Charge transfer with five strictly correlated electrons on 9 sites of a square lattice

A finite lattice model has five electrons, at most one per site. The sites are A (3,0), B (3,1), C (4,1), D (1,2), E (2,2), F (3,2), G (4,2), H (0,3), J (1,3):

        A
        B C
    D E F G
  H J

The Coulomb pair energy 100/r is rounded to w = 100, 71, 50, 45, 35, 33, 32, 28, 24, 24, 22 at squared distances r² = 1, 2, 4, 5, 8, 9, 10, 13, 17, 18, 20. For 0 ≤ x ≤ 0.7 the mean occupations are ρ = A 0.45, B 0.7, C 0.45, D 0.75 − x, E 1 − x, F 0.75, G 0.5, H 0.1 + x, J 0.3 + x. A plan is a mixture of configurations (lists of occupied sites) with these means, and V(x) is the least mean repulsion of any plan.

The pair energies are
    B   C  D   E   F   G  H   J
A 100  71 35  45  50  45 24  28
B     100 45  71 100  71 28  35
C         32  45  71 100 22  28
D            100  50  33 71 100
E                100  50 45  71
F                    100 32  45
G                        24  32
H                           100

Lower bounds. For a potential u on the sites, let c be the least of repulsion minus summed u over the 126 configurations. Averaging over a plan gives V(x) ≥ c + Σ u_i ρ_i(x), a line of slope u_H + u_J − u_D − u_E. Each u below is optimal at the stated x, and a configuration that attains c is in brackets.
1. At x = 0, u = (57, 171, 78, 117, 179, 182, 85, 0, 70) has c = 595 − 609 = −14 (ABDEG) and Σuρ = 647.2 − 226x, so V ≥ 633.2 − 226x.
2. At x = 0.7, u = (21, 111, 40, 39, 83, 123, 46, 0, 52) has c = 548 − 313 = 235 (ABEGJ) and Σuρ = 348.25 − 70x, so V ≥ 583.25 − 70x.
3. Lines 1 and 2 cross at x ≈ 0.32, where u = (21, 133, 42, 66, 126, 142, 45, 0, 55) has c = 645 − 477 = 168 (ABEFJ) and Σuρ = 442.45 − 137x, so V ≥ 610.45 − 137x.
4. Lines 1 and 3 cross at x ≈ 0.26, where u = (55, 167, 76, 102, 162, 178, 81, 0, 57) has c = 645 − 619 = 26 (ABEFJ) and Σuρ = 605.45 − 207x, so V ≥ 631.45 − 207x.
5. Lines 2 and 3 cross at x ≈ 0.41, where u = (21, 131, 40, 45, 103, 140, 43, 0, 55) has c = 645 − 450 = 195 (ABEFJ) and Σuρ = 398.9 − 93x, so V ≥ 593.9 − 93x.
6. Lines 1 and 4 cross at x ≈ 0.09, where u = (55, 167, 76, 102, 166, 182, 85, 0, 57) has c = 645 − 627 = 18 (ABEFJ) and Σuρ = 614.45 − 211x, so V ≥ 632.45 − 211x.
7. Lines 3 and 5 cross at x ≈ 0.38, where u = (21, 133, 42, 45, 105, 142, 45, 0, 55) has c = 645 − 456 = 189 (ABEFJ) and Σuρ = 405.7 − 95x, so V ≥ 594.7 − 95x.
8. Lines 2 and 5 cross at x ≈ 0.46, where u = (21, 117, 40, 45, 89, 128, 45, 0, 57) has c = 548 − 329 = 219 (ABEGJ) and Σuρ = 367.7 − 77x, so V ≥ 586.7 − 77x.
9. Lines 2 and 8 cross at x ≈ 0.49, where u = (21, 116, 40, 44, 88, 128, 46, 0, 57) has c = 548 − 328 = 220 (ABEGJ) and Σuρ = 365.75 − 75x, so V ≥ 585.75 − 75x.

Upper bounds. At both ends, and wherever the highest line changes, a plan attains it:
x = 0: 0.3 ACDEF + 0.25 BDEFG + 0.15 BCEFJ + 0.1 BDEGH + 0.05 ABDEG + 0.05 ABEFJ + 0.05 ABEGJ + 0.05 BDEGJ costs 0.3·599 + 0.25·720 + 0.15·666 + 0.1·538 + 0.05·595 + 0.05·645 + 0.05·548 + 0.05·608 = 633.2.
Lines 1 and 6, x = 0.75/15 = 0.05: 0.3 ACDEF + 0.2 BDEFG + 0.15 BCEFJ + 0.15 BDEGH + 0.1 ABEGJ + 0.05 ABEFJ + 0.05 BDFGJ costs 0.3·599 + 0.2·720 + 0.15·666 + 0.15·538 + 0.1·548 + 0.05·645 + 0.05·611 = 621.9.
Lines 6 and 4, x = 1/4 = 0.25: 0.2 ACEFJ + 0.2 BDFGH + 0.15 BCEFJ + 0.15 BDEGH + 0.1 ABEGJ + 0.1 ACDEF + 0.05 ABEFJ + 0.05 BDFGJ costs 0.2·554 + 0.2·554 + 0.15·666 + 0.15·538 + 0.1·548 + 0.1·599 + 0.05·645 + 0.05·611 = 579.7.
Lines 4 and 3, x = 21/70 = 0.3: 0.3 ACEFJ + 0.25 BDFGH + 0.15 BDEGH + 0.1 ABEGJ + 0.1 BCEFJ + 0.05 ABEFJ + 0.05 BCDFJ costs 0.3·554 + 0.25·554 + 0.15·538 + 0.1·548 + 0.1·666 + 0.05·645 + 0.05·606 = 569.35.
Lines 3 and 7, x = 15.75/42 = 0.375: 0.3 ACEFJ + 0.25 BDFGH + 0.15 BEGHJ + 0.1 ABEGJ + 0.075 BCDFH + 0.05 ABEFJ + 0.05 BCDFJ + 0.025 BCEFJ costs 0.3·554 + 0.25·554 + 0.15·527 + 0.1·548 + 0.075·551 + 0.05·645 + 0.05·606 + 0.025·666 = 559.075.
Lines 7 and 5, x = 0.8/2 = 0.4: 0.3 ACEFJ + 0.25 BDFGH + 0.15 BEGHJ + 0.1 ABEGJ + 0.05 ABEFJ + 0.05 BCDFH + 0.05 BCDFJ + 0.05 BCFHJ costs 0.3·554 + 0.25·554 + 0.15·527 + 0.1·548 + 0.05·645 + 0.05·551 + 0.05·606 + 0.05·561 = 556.7.
Lines 5 and 8, x = 7.2/16 = 0.45: 0.3 ACEFJ + 0.25 BDFGH + 0.15 BEGHJ + 0.1 ABEGJ + 0.1 BCFHJ + 0.05 ABFHJ + 0.05 BCDFJ costs 0.3·554 + 0.25·554 + 0.15·527 + 0.1·548 + 0.1·561 + 0.05·542 + 0.05·606 = 552.05.
Lines 8 and 9, x = 0.95/2 = 0.475: 0.275 ACEFJ + 0.225 BDFGH + 0.15 BCFHJ + 0.15 BEGHJ + 0.1 ABEGJ + 0.05 ABFHJ + 0.025 ACDFJ + 0.025 BDFGJ costs 0.275·554 + 0.225·554 + 0.15·561 + 0.15·527 + 0.1·548 + 0.05·542 + 0.025·510 + 0.025·611 = 550.125.
Lines 9 and 2, x = 2.5/5 = 0.5: 0.25 ACEFJ + 0.2 BDFGH + 0.15 BCFHJ + 0.15 BEGHJ + 0.1 ABEGJ + 0.05 ABFHJ + 0.05 ACDFJ + 0.05 BFGHJ costs 0.25·554 + 0.2·554 + 0.15·561 + 0.15·527 + 0.1·548 + 0.05·542 + 0.05·510 + 0.05·567 = 548.25.
x = 0.7: 0.25 BFGHJ + 0.2 ACFHJ + 0.15 BCFHJ + 0.15 BEGHJ + 0.1 ABEGJ + 0.05 ABFHJ + 0.05 ACDFJ + 0.05 ACEFJ costs 0.25·567 + 0.2·471 + 0.15·561 + 0.15·527 + 0.1·548 + 0.05·542 + 0.05·510 + 0.05·554 = 534.25.
Mixing neighbouring plans attains it in between, so V is exact throughout. Its greatest sag below its end-to-end chord is 21.44, and relative to that the largest gap was 27% with 2 lines, 14% with 3, 6.1% with 4, 2.9% with 5, 0.97% with 6 or 7 and 0.17% with 8.

At a kink two potentials are optimal, so their difference stops a combination of counts n from fluctuating:
x | slope | in every optimal plan
0.05 | −226 → −211 | 15n(D) + 13n(EJ) + 4n(B) + 2n(AC) = 32, and also n(DEJ) = 2
0.25 | −211 → −207 | n(EFG) = 2
0.3 | −207 → −137 | 18n(H) + 17n(J) + n(ABC) = 19, and also n(HJ) = 1
0.375 | −137 → −95 | n(DE) = 1
0.4 | −95 → −93 | n(ADHJ) = 2
0.45 | −93 → −77 | n(GJ) − 6n(F) − 7n(BE) = −12, and also n(BEF) = 2
0.475 | −77 → −75 | n(G) − n(BDE) = −1
0.5 | −75 → −70 | n(ACGH) = 2
For any bias b between −207 and −137, V(x) − bx is least at x = 0.3.